Weighted clusters for the spin-1/2 Heisenberg model in a field on the prismatic pentagonal lattice, J = (1, 1, 1), h = 1.5

Spins 1/2 sit on the infinite prismatic pentagonal lattice (the dual of the tiling 3³.4²). Its 2D cell has three sites (A, B1, B2), and B2(−1,0) is B2 shifted by (−1,0) cells. Each cell's five bonds form three symmetry classes:
class 1, J₁ = 1: B1–B2, B1–B2(−1,0) (making chains)
class 2, J₂ = 1: A–B1, A–B2(0,−1) (making three-site paths)
class 3, J₃ = 1: A–A(1,0) (making chains)
H = Σ J Sᵢ·Sⱼ − h Σ Sᶻᵢ counts each bond once, with h = 1.5 and ħ = 1. Bound the ground-state energy per site, e.

Bounds are rounded outwards (lower ones down, upper ones up), and the levels in the term-by-term sum down. Unless stated otherwise, gaps and percentages come from the printed numbers.

Let c₁, c₂, c₃ be the means of ⟨S·S⟩ over each class and m(A), m(B) those of ⟨Sᶻ⟩ over each letter's sites. Then e = (2/3)c₁ + (2/3)c₂ + (1/3)c₃ − 0.5 m(A) − m(B). Let each bond take the field 0.375 |J| from an A site and 0.5 |J| from a B site. One bond splits by its total Sᶻ, with levels −0.75, 0.25, −0.25, 0.75 in class 1; −0.25 ± √(0.5² + 0.0625²), −0.1875, 0.6875 in class 2; −0.75, 0.25, −0.125, 0.625 in class 3. Term by term, e ≥ −0.75 − (2/3) × 0.7539 = −1.2526.

Any state bounds e from above. These repeat a unit along the given cell vectors, perhaps with commuting or disjoint gates on top, so that interval arithmetic can evaluate them on the infinite lattice.
optimized unit | repeated by | e ≤
twelve unentangled spins | (2,0) (0,2) | −0.5145
twelve spins with 20 commuting gates exp(−iθSᶻSᶻ), one a bond, in local axes | (2,0) (0,2) | −0.5894
one 12-site cluster | (2,0) (1,−2) | −0.6003
one 12-site cluster joined by three 4-site gates | (2,0) (1,−2) | −0.6279

For Anderson's cluster bound, spread one cell's total couplings, 2 for c₁, 2 for c₂, 1 for c₃, −1.5 for m(A) and −3 for m(B), over the matching terms in a cluster, to make an operator W. Averaged over its symmetry copies, ⟨W⟩ = 3e in the ground state, so e ≥ λ/3 for its lowest eigenvalue λ. The weights can be tuned, and other terms added with weights that cancel over equivalent places, since neither changes that average. These are five of 36 clusters tried with tuned weights, each the best trade-off of bound and simplicity in its size range, except IV, picked as a weaker contrast:
I, B1 with two of its three neighbours and four further sites: B1, B2, B2(−1,0), A(0,1), A(−1,1), B1(1,0), B1(−1,0)
II, B1 with its three neighbours and five further sites: B1, A, B2(0,−1), B2, B2(−1,0), A(0,1), A(−1,1), A(1,1), A(−2,1)
III, a class-1 bond with its four neighbours and six further sites: B1, B2, B1(1,0), B2(−1,0), A, A(0,1), A(1,0), A(−1,1), B1(−1,0), B2(1,0), A(−1,0), A(1,1)
IV, a class-3 bond with four of its six neighbours and six further sites: A, A(1,0), B1, B1(1,0), B2(0,−1), B2(1,−1), B2, B1(1,−1), A(0,1), A(1,−1), B1(0,1), B2(1,−2)
V, a class-1 bond with its four neighbours and eight further sites: B1, B2, B1(1,0), B2(−1,0), A, A(0,1), A(1,0), A(−1,1), B1(−1,0), B2(1,0), A(−1,0), A(1,1), B1(0,1), B2(0,−1)

The table has certified lower bounds on e, with the number of free weights in brackets. The gap is from a row's best bound to the best trial state's energy, relative to that energy's magnitude, 0.6279.
cluster | sites | bonds by class | equal weights | tuned weights | added pair terms | added three-site terms | gap | seconds
I | 7 | 4+2+1 | −0.9151 | −0.7529 (3) | −0.7319 (9) | −0.7273 (22) | 16% | 0.5
II | 9 | 2+4+3 | −0.8506 | −0.7341 (7) | −0.7065 (17) | −0.7023 (32) | 12% | 1
III | 12 | 5+6+4 | −0.7341 | −0.6939 (9) | −0.6885 (49) | not run | 9.7% | 4
IV | 12 | 4+8+1 | −0.9534 | −0.7357 (5) | −0.7216 (17) | −0.7141 (57) | 14% | 9
V | 14 | 5+8+4 | −0.8240 | −0.6810 (11) | −0.6664 (63) | not run | 6.1% | 30
On V, tuned weights close 73% of the gap from −0.8240 and added pair terms 7.4%. The 9 sites of II beat the 12 of IV by 0.0118.

Number the sites of V from 1 to 14. Each row's terms share its weight evenly.
for | terms | equal weight | mean in a ground state of that W | tuned weight
c₁ | 1–2 | 0.4 | 0.035 | 0.63
c₁ | 1–4, 2–3 | 0.8 | −0.425 | 0.98
c₁ | 3–10, 4–9 | 0.8 | −0.494 | 0.39
c₂ | 1–5, 2–6 | 0.5 | −0.241 | 1.04
c₂ | 3–7, 4–8 | 0.5 | −0.222 | 0.48
c₂ | 5–14, 6–13 | 0.5 | −0.342 | 0.26
c₂ | 9–11, 10–12 | 0.5 | 0.105 | 0.22
c₃ | 5–7, 6–8 | 0.5 | −0.353 | 0.56
c₃ | 5–11, 6–12 | 0.5 | −0.464 | 0.44
m(A) | 5, 6 | −0.5 | −0.294 | −0.93
m(A) | 7, 8 | −0.5 | 0.422 | −0.37
m(A) | 11, 12 | −0.5 | 0.401 | −0.2
m(B) | 1, 2 | −0.75 | 0.336 | −1.69
m(B) | 3, 4 | −0.75 | −0.154 | −0.97
m(B) | 9, 10 | −0.75 | 0.328 | −0.26
m(B) | 13, 14 | −0.75 | 0.461 | −0.08
Equal weights let m(B) be −0.154 on site 3 but 0.461 on the equivalent site 13. Tuning gives these two terms the weights −0.49 and −0.040, and both means become 0.183 in a mixture of the tuned W's lowest states. For total Sᶻ = −1, 0, 1, 2, 3, W's lowest levels are −1.9293, −2.0363, −2.0437, −2.0435, −2.0421, and no other sector goes below the least of them. With these rounded weights, interval Cholesky factorization proves W ≥ −2.0438, so e ≥ −0.6813. The table's −0.6810 comes from a separate certificate, with the weights tuned to seven decimals.

That optimum still tells apart operators that the lattice makes equivalent. Added terms equalize the sets (a), (b) and (c) in turn, each the best of up to four tried, using 14 of the 52 further free weights.
set | added terms | mean just before its turn | weight
(a) | SˣSˣ + SʸSʸ on 1–7, 2–8 | 0.038 | 0.007
(a) | SˣSˣ + SʸSʸ on 1–11, 2–12 | 0.051 | 0.081
(a) | SˣSˣ + SʸSʸ on 3–5, 4–6 | 0.018 | −0.186
(a) | SˣSˣ + SʸSʸ on 5–9, 6–10 | 0.012 | −0.161
(a) | SˣSˣ + SʸSʸ on 7–14, 8–13 | 0.142 | 0.123
(a) | SˣSˣ + SʸSʸ on 11–14, 12–13 | 0.135 | 0.136
(b) | SˣSˣ + SʸSʸ on 1–6, 2–5 | 0.044 | −0.035
(b) | SˣSˣ + SʸSʸ on 1–8, 2–7 | 0.030 | −0.055
(b) | SˣSˣ + SʸSʸ on 3–6, 4–5 | 0.049 | 0.041
(b) | SˣSˣ + SʸSʸ on 3–12, 4–11 | 0.020 | −0.131
(b) | SˣSˣ + SʸSʸ on 7–10, 8–9 | 0.116 | 0.18
(c) | Sᶻ₁Sᶻ₇, Sᶻ₂Sᶻ₈ | 0.063 | 0.087
(c) | Sᶻ₁Sᶻ₁₁, Sᶻ₂Sᶻ₁₂ | 0.063 | 0.06
(c) | Sᶻ₃Sᶻ₅, Sᶻ₄Sᶻ₆ | 0.043 | −0.163
(c) | Sᶻ₅Sᶻ₉, Sᶻ₆Sᶻ₁₀ | 0.040 | −0.06
(c) | Sᶻ₇Sᶻ₁₄, Sᶻ₈Sᶻ₁₃ | 0.083 | 0.021
(c) | Sᶻ₁₁Sᶻ₁₄, Sᶻ₁₂Sᶻ₁₃ | 0.097 | 0.055
The 16 earlier weights are now 0.649, 0.984, 0.367, 1.087, 0.419, 0.401, 0.093, 0.523, 0.477, −0.952, −0.366, −0.182, −1.716, −0.957, −0.202, −0.125. With this rounding, W ≥ −2.0059, so e ≥ −0.6687, a gain of 0.0126. With unrounded weights, the three steps bring 66%, 24% and 10% of the gain. The table's −0.6664 comes from a separate certificate, with all 63 free weights tuned to seven decimals.

The best lower bound is the table's entry for V with added pair terms, whose certificate isn't printed. So −0.6664 ≤ e ≤ −0.6279, which is 0.1134 to 0.1519 below the unentangled state's −0.5145. Diagonalizing 12 sites with periods (3,−1) (1,1) gives an uncertified −0.6387.
uncertified mean | optimum of cluster V | best trial state | difference × coefficient in e
c₁ | −0.2497 | −0.1958 | 0.0359
c₂ | −0.2227 | −0.2429 | −0.0135
c₃ | −0.3040 | −0.2564 | 0.0159
m(A) | 0.1180 | 0.0827 | 0.0177
m(B) | 0.1911 | 0.2086 | −0.0175
The last column adds up to 0.0385, which is cluster V's gap.

Retuning cluster III, without added terms, at other values of h gives these bounds, beside some of its uncertified means:
h | e ≥ | m(A) | m(B)
0 | −0.5808 | 0.0001 | 0.00
0.5 | −0.5873 | −0.02 | 0.05
1 | −0.6267 | 0.07 | 0.13
2 | −0.7856 | 0.14 | 0.24
2.5 | −0.9309 | 0.18 | 0.44
3.5 | −1.3334 | 0.50 | 0.50
Used as a trial state at another h, the original ground state has energy e + (−(1/3)m(A) − (2/3)m(B))(h − 1.5), which can't be below that row's bound. Since e ≤ −0.6279, h = 2.5 gives (1/3)m(A) + (2/3)m(B) ≤ (−0.9309 + 0.6279)/(−1) ≤ 0.303 and h = 0.5 gives (1/3)m(A) + (2/3)m(B) ≥ (−0.5873 + 0.6279)/1 ≥ 0.040.